Seven impenetrable particles of unequal masses

Point particles of masses 1, 1, 1, 4, 4, 2 and 2 keep that order in a hard box of length 1. H = −Σ(1/mᵢ)∂ᵢ², and ψ vanishes at every contact, so this is a billiard in a 7-simplex. Bound its ground energy E, in units of π².

Bounds are rounded outwards (lower ones down, upper ones up). Percentages come from the printed bounds.

Equal masses m are free fermions with E = 140/m, and adding mass lowers E, so 35 ≤ E ≤ 140.

Let s₀, …, s₇ be the gaps. Their product φ is positive, and its local energy Hφ/φ, whose minimum is a lower bound (Barta), is 2/(s₀s₁) + 2/(s₁s₂) + 2/(s₂s₃) + 1/(2s₃s₄) + 1/(2s₄s₅) + 1/(s₅s₆) + 1/(s₆s₇). Apply AM–GM with the weights (8, 5, 7, 3, 4, 5, 6)/38. The resulting monomial is least at s = (8, 13, 12, 10, 7, 9, 11, 6)/76, so π²E ≥ 8×38³/(5⁵·6⁶·7¹⁴·8¹⁶·9⁹·10¹⁵·11¹¹·12²¹·13¹³·16⁴)^(1/38), or E ≥ 51.91.

Dropping the kinetic energy of every (k + 1)-th particle turns it into a wall that may stand anywhere. A block between walls costs e/length², and by Hölder the blocks together cost at least (Σ∛e)³. Unequal blocks are triangles and tetrahedra, certified by finite elements. Their e and all cube roots are rounded down.

k | frozen particles | blocks' masses and e | cost
1 | 1, 3, 5, 7 | (1) 1; (4) 1/4; (2) 1/2 | (1 + 0.629 + 0.793)³ ≥ 14.20
1 | 2, 4, 6 | (1) 1; (1) 1; (4) 1/4; (2) 1/2 | (1 + 1 + 0.629 + 0.793)³ ≥ 40.07
2 | 1, 4, 7 | (1, 1) 5; (4, 2) 1.821 | (1.709 + 1.221)³ ≥ 25.15
2 | 2, 5 | (1) 1; (1, 4) 2.812; (2, 2) 5/2 | (1 + 1.411 + 1.357)³ ≥ 53.49
2 | 3, 6 | (1, 1) 5; (4, 4) 5/4; (2) 1/2 | (1.709 + 1.077 + 0.793)³ ≥ 45.84
3 | 1, 5 | (1, 1, 4) 9.474; (2, 2) 5/2 | (2.115 + 1.357)³ ≥ 41.85
3 | 2, 6 | (1) 1; (1, 4, 4) 6.327; (2) 1/2 | (1 + 1.849 + 0.793)³ ≥ 48.30
3 | 3, 7 | (1, 1) 5; (4, 4, 2) 4.581 | (1.709 + 1.660)³ ≥ 38.23
3 | 4 | (1, 1, 1) 14; (4, 2, 2) 5.629 | (2.410 + 1.778)³ ≥ 73.45

Each particle moves in k of its k + 1 rows, so E ≥ 14.20 + 40.07 ≥ 54.27, E ≥ (25.15 + 53.49 + 45.84)/2 ≥ 62.24 and E ≥ (41.85 + 48.30 + 38.23 + 73.45)/3 ≥ 67.27. From above, try Πsᵃ, with a power a for each gap.

gap | adjacent Σ1/m | a | Σ(1/m)/(2a − 1) | mean s
s₀ | 1 | 3/2 | 1/2 | 4/31.5 = 0.127
s₁ | 1 + 1 = 2 | 7/4 | 4/5 | 4.5/31.5 = 0.143
s₂ | 1 + 1 = 2 | 7/4 | 4/5 | 4.5/31.5 = 0.143
s₃ | 1 + 1/4 = 5/4 | 3/2 | 5/8 | 4/31.5 = 0.127
s₄ | 1/4 + 1/4 = 1/2 | 5/4 | 1/3 | 3.5/31.5 = 0.111
s₅ | 1/4 + 1/2 = 3/4 | 5/4 | 1/2 | 3.5/31.5 = 0.111
s₆ | 1/2 + 1/2 = 1 | 3/2 | 1/2 | 4/31.5 = 0.127
s₇ | 1/2 | 5/4 | 1/3 | 3.5/31.5 = 0.111

With Σ(2a + 1) = 31.5 and the fourth column's sum, Dirichlet's integral gives π²E ≤ 30.5×29.5×(527/120)/4. A polynomial factor improves on it:

degree | terms | E ≤ | excess over 73.45 | time
0 | 1 | 100.1 | 36% | 6 ms
1 | 8 | 97.70 | 33% | 7 ms
2 | 36 | 91.40 | 24% | 10 ms
3 | 120 | 89.12 | 21% | 30 ms

So 73.45 ≤ E ≤ 89.12, where the lower bound is the cost of freezing particle 4, since each row is a bound by itself. The last trial state has the mean gaps (0.124, 0.156, 0.157, 0.134, 0.099, 0.110, 0.122, 0.098).